An electron in a disc with a harmonic potential: Temple and Lehmann bounds

In effective atomic units, H = −½∇² + 8r² acts in the 2D continuum region r < 0.5, with ψ = 0 at r = 0.5. States go as e^(imφ). Enclose E, the lowest level with m = 0. Levels are counted within that sector.

Bounds, including intermediate ones, are rounded outwards (lower ones down, upper ones up). Gaps and percentages come from the printed numbers.

If E < ρ ≤ E₂, the second level, then (H − E)(H − ρ) ≥ 0. That gives Temple's E ≥ ⟨H⟩ − variance/(ρ − ⟨H⟩) whenever ⟨H⟩ < ρ. Since 8r² ≥ 0, and the second level without it is at least 60.94, E₂ ≥ 60.94. Rounding down, take ρ = 60.

Put r = ½x and write the radial function as f(x). On 0 < x < 1,
  Hf = [−2x f″ − 2f′ + 2x³ f]/x.
The measure is x dx, and f needs f(1) = 0. The first three basis functions are
  f₁ = 1 − x²,  Hf₁ = 8 + 2x² − 2x⁴
  f₂ = x² − x⁴,  Hf₂ = −8 + 32x² + 2x⁴ − 2x⁶
  f₃ = x⁴ − x⁶,  Hf₃ = −32x² + 72x⁴ + 2x⁶ − 2x⁸
i, j | ⟨fᵢ, fⱼ⟩ | ⟨fᵢ, Hfⱼ⟩ | ⟨Hfᵢ, Hfⱼ⟩
1, 1 | 1/6 | 25/12 | 521/15
1, 2 | 1/24 | 7/10 | 1021/30
2, 2 | 1/60 | 41/60 | 8038/105
1, 3 | 1/60 | 7/20 | 3502/105
2, 3 | 1/120 | 10/21 | 36461/420
3, 3 | 1/210 | 341/840 | 72053/630

Alone, f₁ has ⟨H⟩ = 25/2 ≈ 12.50 and variance 52.15. Subtracting 52.15/47.5 ≈ 1.10 gives E ≥ 11.40.
The 2×2 secular equation 15ε² − 1300ε + 13444 = 0 has roots 12.005 and 74.663 (rounded up), so E ≤ 12.005. Lehmann's vector, which maximizes the Temple bound, is near
  f = 14f₁ − 5f₂ = 14 − 19x² + 5x⁴,
  Hf = 152 − 132x² − 38x⁴ + 10x⁶,
with ⟨H⟩ = 3929/327 ≈ 12.0153 and variance 0.8393. Subtracting 0.8393/47.98 ≈ 0.0175 gives E ≥ 11.9978.
The 3×3 secular equation 28ε³ − 8463ε² + 494180ε − 4759876 = 0 has roots 12.001, 62.089 and 228.17 (rounded up), so E ≤ 12.001. Lehmann's vector is near
  f = 132f₁ − 62f₂ + 11f₃ = 132 − 194x² + 73x⁴ − 11x⁶,
  Hf = 1552 − 2072x² + 404x⁴ + 146x⁶ − 22x⁸,
with ⟨H⟩ ≈ 12.0004370 and variance 0.02248. Subtracting 0.02248/48.00 ≈ 0.0004683 gives E ≥ 11.999968.

More polynomials close the gap, which is given relative to Δ = E₂ − E ≈ 49.6:
functions | Ritz upper | Temple with Ritz's vector | Lehmann lower | gap/Δ | seconds
1 | 12.6 | 11.4 | 11.4 | 0.024 | 0.001
2 | 12.0043 | 11.9711 | 11.9984 | 1.2e-4 | 0.002
3 | 12.000014 | 11.999756 | 11.999972 | 8.5e-7 | 0.003
4 | 12.00000003 | 11.99999924 | 11.99999979 | 4.8e-9 | 0.005

The lower bound that each floor gives, with three functions (the last is min Hψ/ψ for a polynomial with one node):
floor | ρ | Lehmann
potential's minimum | 60.94 | 11.9999864
local energy | 61.5 | 11.9999974
At ρ = 60, raising the lower bound from 11.999972 to 11.99999979 closes 66% of the 3-function gap.

Local-energy bounds on the same level with ∂ψ/∂r = −σψ at r = 0.5:
σ | lower | upper
0 | 0.989 | 0.990
2 | 3.999 | 4.001
20 | 10.022 | 10.023
∞ (ψ = 0) | 11.999 | 12.001